Ising asymmetric ladder, with J₁, J₂, J₃, J₄ and h

Each cell of an infinite asymmetric ladder has spins a and b, each ±1. A prime marks a spin of the previous cell. The energy is the sum over cells of w = J₁ab + J₂aa′ + J₃bb′ + J₄ab′ − h(a + b). Bound the least energy per cell, E₀, over all sequences, for (J₁, J₂, J₃, J₄, h) = (2, 1, 2, 2, 3), (1, 1, 1, 1, 1) and (−1, 1, −1, −1, 2).

Write a cell (a, b) as U = ++, X = +−, Y = −+ or D = −−. A sequence is a walk v → v′ on 4 states, the last cell, and w(x) is the cost of appending x. For any function u, u(v′) − u(v) telescopes, so E₀ ≥ min [w + u(v′) − u(v)] over all steps. Any cycle's mean cost is an upper bound, and the best u reaches the minimum mean cycle.

For (2, 1, 2, 2, 3), no step is cheaper than appending U to D, so E₀ ≥ 2 − 1 − 2 − 2 − 6 = −9. Howard's policy iteration chooses one step p from each state, at first the cheapest. It keeps the best cycle, reroutes the states that miss it, and solves u(v) = w − (cycle mean) + u(v′) along p. The next round takes the steps of least w + u(v′). The table gives each round's p, after rerouting, and its u.

v | w(U) | w(X) | w(Y) | w(D) | p₁ | u₁
U | 1 | −1 | −3 | 3 | Y | 0
X | −7 | −1 | −3 | 11 | U | −8/3
Y | −1 | −3 | −1 | 5 | X | −4/3
D | −9 | −3 | −1 | 13 | U | −14/3

Round 1: repeating (YXU) gives E₀ ≤ −13/3. Take u = u₁. Then no excess Δ = w + u(v′) − u(v) + 13/3 is negative:

v | u | Δ(U) | Δ(X) | Δ(Y) | Δ(D)
U | 0 | 16/3 | 2/3 | 0 | 8/3
X | −8/3 | 0 | 10/3 | 8/3 | 40/3
Y | −4/3 | 14/3 | 0 | 10/3 | 6
D | −14/3 | 0 | 10/3 | 20/3 | 52/3

Δ vanishes along X → U → Y → X, which repeats (UYX), so E₀ = (−J₁ − J₂ − J₃ − J₄ − 2h)/3 = −13/3. No other cycle ties. A cheapest fault, …(UYX) UX (UYX)…, pays 2/3 on U → X. Now vary h ≥ 0 alone. As E₀ is concave, certificates at the crossings and limits (not shown) prove the whole table.

a ground state | E₀ | range
(UD) | −3 | 0 ≤ h ≤ 1
(UYX) | (−7 − 2h)/3 | 1 ≤ h ≤ 4
(UX) | −1 − h | 4 ≤ h ≤ 8
(U) | 7 − 2h | h ≥ 8

For (1, 1, 1, 1, 1), no step is cheaper than appending U to D, so E₀ ≥ 1 − 1 − 1 − 1 − 2 = −4.

v | w(U) | w(X) | w(Y) | w(D) | p₁ | u₁
U | 2 | 0 | −2 | 0 | Y | 0
X | −2 | 0 | −2 | 4 | U | 0
Y | 0 | −2 | 0 | 2 | X | 0
D | −4 | −2 | 0 | 6 | U | −2

Round 1: repeating (YXU) gives E₀ ≤ −2. Take u = u₁. Then no excess Δ = w + u(v′) − u(v) + 2 is negative:

v | u | Δ(U) | Δ(X) | Δ(Y) | Δ(D)
U | 0 | 4 | 2 | 0 | 0
X | 0 | 0 | 2 | 0 | 4
Y | 0 | 2 | 0 | 2 | 2
D | −2 | 0 | 2 | 4 | 8

Δ vanishes along D → U → D, which repeats (UD), so E₀ = J₁ − J₂ − J₃ − J₄ = −2. Other cycles, such as (XY) and (UYX), have no excess either. In all, 6 steps on 4 states lie on such cycles. The largest eigenvalue of their adjacency matrix is the root 1.4902 of x⁴ − 2x² − x + 1, whose logarithm, 0.399, is the residual entropy per cell. Now vary h ≥ 0 alone.

a ground state | E₀ | range
(UD) | −2 | 0 ≤ h ≤ 1
(UYX) | (−4 − 2h)/3 | 1 ≤ h ≤ 4
(U) | 4 − 2h | h ≥ 4

For (−1, 1, −1, −1, 2), no step is cheaper than appending U to Y, so E₀ ≥ −1 − 1 − 1 − 1 − 4 = −8.

v | w(U) | w(X) | w(Y) | w(D) | p₁ | u₁
U | −6 | 2 | 0 | 4 | U | 0
X | −2 | 2 | 0 | 0 | U | 4
Y | −8 | 0 | 2 | 6 | U | −2
D | −4 | 0 | 2 | 2 | U | 2

Round 1: repeating (U) gives E₀ ≤ −6. Take u = u₁. Then no excess Δ = w + u(v′) − u(v) + 6 is negative:

v | u | Δ(U) | Δ(X) | Δ(Y) | Δ(D)
U | 0 | 0 | 12 | 4 | 12
X | 4 | 0 | 8 | 0 | 4
Y | −2 | 0 | 12 | 8 | 16
D | 2 | 0 | 8 | 4 | 8

Δ vanishes along U → U, which repeats (U), so E₀ = J₁ + J₂ + J₃ + J₄ − 2h = −6. No other cycle ties. A cheapest fault, …(U) YU (U)…, pays 4 on U → Y. Now vary J₄ alone.

a ground state | E₀ | range
(U) | J₄ − 5 | J₄ ≤ 1
(UY) | −4 | 1 ≤ J₄ ≤ 3
(UD) | −1 − J₄ | J₄ ≥ 3